Slowest relaxation of collisions that conserve two charges

N particles react by
A + C ⇌ 2B, k = 2 forward, 3 back
A + E ⇌ B + D, k = 2 forward, 3 back
B + E ⇌ C + D, k = 2 forward, 2 back
at rates k·nn′/N, or k·n(n − 1)/N for like reactants. Bound the master equation's least nonzero decay rate Δ, over all compositions, as N → ∞.

All bounds are rounded outwards (lower ones down, upper ones up). The percentage width comes from the printed bounds.

Write dp/dt = −Hp/N. Detailed balance holds at A:B:C:D:E = 2:2:3:2:3, so H is similar to a sum of positive terms hᵢⱼ, one for each pair of particles. It conserves n(B) + 2n(C) − n(D) and n(B) + 2n(C) + n(E). Two particles: H = [[2,−6], [−2,6]] on AC,BB; H = [[2,−3], [−2,3]] on AE,BD; H = [[2,−2], [−2,2]] on BE,CD; and H = 0 on any other pair. So a pair term has norm 8.

Upper bounds. The fractions obey a′ = −2ac − 2ae + 3b² + 3bd, b′ = 4ac + 2ae − 6b² − 3bd − 2be + 2cd, c′ = −2ac + 3b² + 2be − 2cd, d′ = 2ae − 3bd + 2be − 2cd, e′ = −2ae + 3bd − 2be + 2cd. Near an equilibrium, linear observables are eigenfunctions up to an error of order 1/√N, so each nonzero eigenvalue x of the linearized dynamics is at least Δ. Among the species present, its matrix is minus the Jacobian. For absent species it is instead minus the rate matrix of one such particle in that background, which counts as lost when a reaction leaves two of them. A search for equilibria with low x gave these examples. By composition A:B:C:D:E,
1:0:0:0:0 has [[0,0,0,0,0], [0,0,0,0,0], [0,0,2,0,0], [0,0,0,0,0], [0,0,0,0,2]], x³(x − 2)² = 0, so Δ ≤ 2.
0:0:1:0:0 has [[2,0,0,0,0], [0,0,0,0,0], [0,0,0,0,0], [0,0,0,2,0], [0,0,0,0,0]], x³(x − 2)² = 0, so Δ ≤ 2.
0:0:0:1:0 has [[0,0,0,0,0], [0,3,0,0,0], [0,0,2,0,0], [0,0,0,0,0], [0,0,0,0,0]], x³(x − 2)(x − 3) = 0, so Δ ≤ 2.
0:0:0:0:1 has [[2,0,0,0,0], [0,2,0,0,0], [0,0,0,0,0], [0,0,0,0,0], [0,0,0,0,0]], x³(x − 2)² = 0, so Δ ≤ 2.
0:0:0:2:3 has [[6,−6,0,0,0], [−6,12,−4,0,0], [0,−6,4,0,0], [0,0,0,0,0], [0,0,0,0,0]]/5, x³(25x² − 110x + 84) = 0, so Δ ≤ (11 − √37)/5 ≤ 0.9835.
8:4:3:48:36 has [[78,−168,16,−12,16], [−84,264,−128,6,−8], [6,−96,112,6,−8], [−72,72,96,18,−24], [72,−72,−96,−18,24]]/99, x³(3267x² − 16368x + 15700) = 0, so Δ ≤ 1.293.

Lower bounds. H² sums products of pair terms that coincide (≥ 0), share one particle (T) or are disjoint (R ≥ 0). If T + tR ≥ κH for n particles and some fixed t, averaging over the n-subsets of N particles gives T + tR(n − 3)/(N − 3) ≥ κH(N − 2)/(n − 2). For large N the left side is at most H², so Δ ≥ κ/(n − 2). For n = 3, κ is the least generalized eigenvalue away from the zero mode. On the classes of connected states on which H acts, leaving out repeated spectra:
AAC,ABB: H = [[4,−6], [−4,6]], T = [[8,−12], [−8,12]], κ = 2
ABC,BBB: H = [[2,−18], [−2,18]], T = [[24,−216], [−24,216]], κ = 12
ABE,ACD,BBD: H = [[4,−2,−6], [−2,4,−6], [−2,−2,12]], T = [[14,4,−54], [4,8,−36], [−18,−12,90]], 3κ² − 26κ + 24 = 0, κ = (13 − √97)/3
ACE,BBE,BCD: H = [[4,−6,−3], [−2,10,−2], [−2,−4,5]], T = [[8,−24,0], [−8,56,−16], [0,−32,16]], 7κ² − 52κ + 64 = 0, κ = (26 − 2√57)/7
ADE,BDD: H = [[2,−6], [−2,6]], T = [[6,−18], [−6,18]], κ = 3
AEE,BDE,CDD: H = [[4,−3,0], [−4,5,−4], [0,−2,4]], T = [[8,−12,12], [−16,22,−20], [8,−10,8]], κ² − 4κ − 2 = 0, κ = 2 − √6
That proves nothing.
For n = 4, t = 1, κ is the least generalized eigenvalue away from the zero mode. On the worst classes of connected states on which H acts, leaving out repeated spectra:
AAAC,AABB: H = [[6,−6], [−6,6]], T + R = [[24,−24], [−24,24]], κ = 4
AABE,AACD,ABBD: H = [[6,−2,−6], [−2,6,−6], [−4,−4,12]], T + R = [[36,8,−66], [8,24,−48], [−44,−32,114]], 4κ² − 49κ + 100 = 0, κ = (49 − 3√89)/8
AACE,ABBE,ABCD,BBBD: H = [[8,−6,−3,0], [−4,12,−2,−9], [−4,−4,7,−18], [0,−2,−2,27]], T + R = [[48,−60,−18,108], [−40,120,0,−270], [−24,0,66,−432], [16,−60,−48,594]], 25κ³ − 882κ² + 8124κ − 21240 = 0, κ = 4.664
AADE,ABDD: H = [[4,−6], [−4,6]], T + R = [[20,−30], [−20,30]], κ = 5
AAEE,ABDE,ACDD,BBDD: H = [[8,−3,0,0], [−8,7,−4,−12], [0,−2,6,−6], [0,−2,−2,18]], T + R = [[48,−30,12,36], [−80,72,−12,−216], [16,−6,24,−72], [16,−36,−24,252]], 4κ³ − 93κ² + 546κ − 612 = 0, κ = 1.462
ABCE,ACCD,BBBE,BBCD: H = [[6,−4,−18,−6], [−2,8,0,−6], [−2,0,24,−2], [−2,−4,−6,14]], T + R = [[58,−16,−360,−30], [−8,48,72,−72], [−40,16,456,−56], [−10,−48,−168,158]], (κ − 10)(7κ² − 166κ + 568) = 0, κ = (83 − √2913)/7
ABEE,ACDE,BBDE,BCDD: H = [[8,−2,−6,0], [−4,6,−6,−6], [−4,−2,16,−4], [0,−2,−4,10]], T + R = [[60,−8,−102,36], [−16,34,−36,−42], [−68,−12,214,−76], [24,−14,−76,82]], 19κ³ − 467κ² + 3254κ − 6766 = 0, κ = 4.014
ACCE,BBCE,BCCD: H = [[6,−6,−3], [−4,10,−4], [−2,−4,7]], T + R = [[24,−36,0], [−24,76,−40], [0,−40,40]], (3κ − 10)(κ − 8) = 0, κ = 10/3
ACEE,BBEE,BCDE,CCDD: H = [[6,−6,−3,0], [−2,14,−2,0], [−4,−8,7,−8], [0,0,−2,8]], T + R = [[24,−48,−12,24], [−16,144,−28,16], [−16,−112,62,−88], [8,16,−22,48]], 3κ³ − 60κ² + 334κ − 432 = 0, κ = 1.853
ADEE,BDDE,CDDD: H = [[4,−6,0], [−4,8,−6], [0,−2,6]], T + R = [[20,−42,36], [−28,62,−60], [8,−20,24]], (κ − 1)(κ − 8) = 0, κ = 1
AEEE,BDEE,CDDE: H = [[6,−3,0], [−6,7,−4], [0,−4,4]], T + R = [[24,−24,12], [−48,52,−28], [24,−28,16]], κ² − 8κ + 4 = 0, κ = 4 − 2√3
So Δ ≥ 0.267.

Lower bounds on Δ as n grows. Knabe's version uses only the n-particle gap ε and the pair term's norm, and the other columns are κ/(n − 2):
n | largest matrix | gap ε of H ≥ | Knabe (ε − 8)/(n − 2) | t = 0 | t = 1 | t = 100 | seconds
3 | 3 | 4 | none | fails (≈ −0.45) | fails (≈ −0.45) | fails (≈ −0.45) | 0.04
4 | 4 | 5 | none | 0.267 | 0.267 | 0.267 | 0.1
5 | 6 | 6 | none | 0.525 | 0.525 | 0.525 | 0.2
7 | 9 | 8 | none | 0.710 | 0.710 | 0.710 | 0.5
10 | 16 | 10.86 | 0.3575 | 0.805 | 0.805 | 0.805 | 1
15 | 31 | 15.76 | 0.596 | 0.872 | 0.872 | 0.872 | 3

So 0.872 ≤ Δ ≤ 0.9835, a width of 11% of the upper bound. A worst state (uncertified) at n = 15, t = 100 has mean composition 3:≈0:4:40:53%, against 0:0:0:40:60% for the best equilibrium above.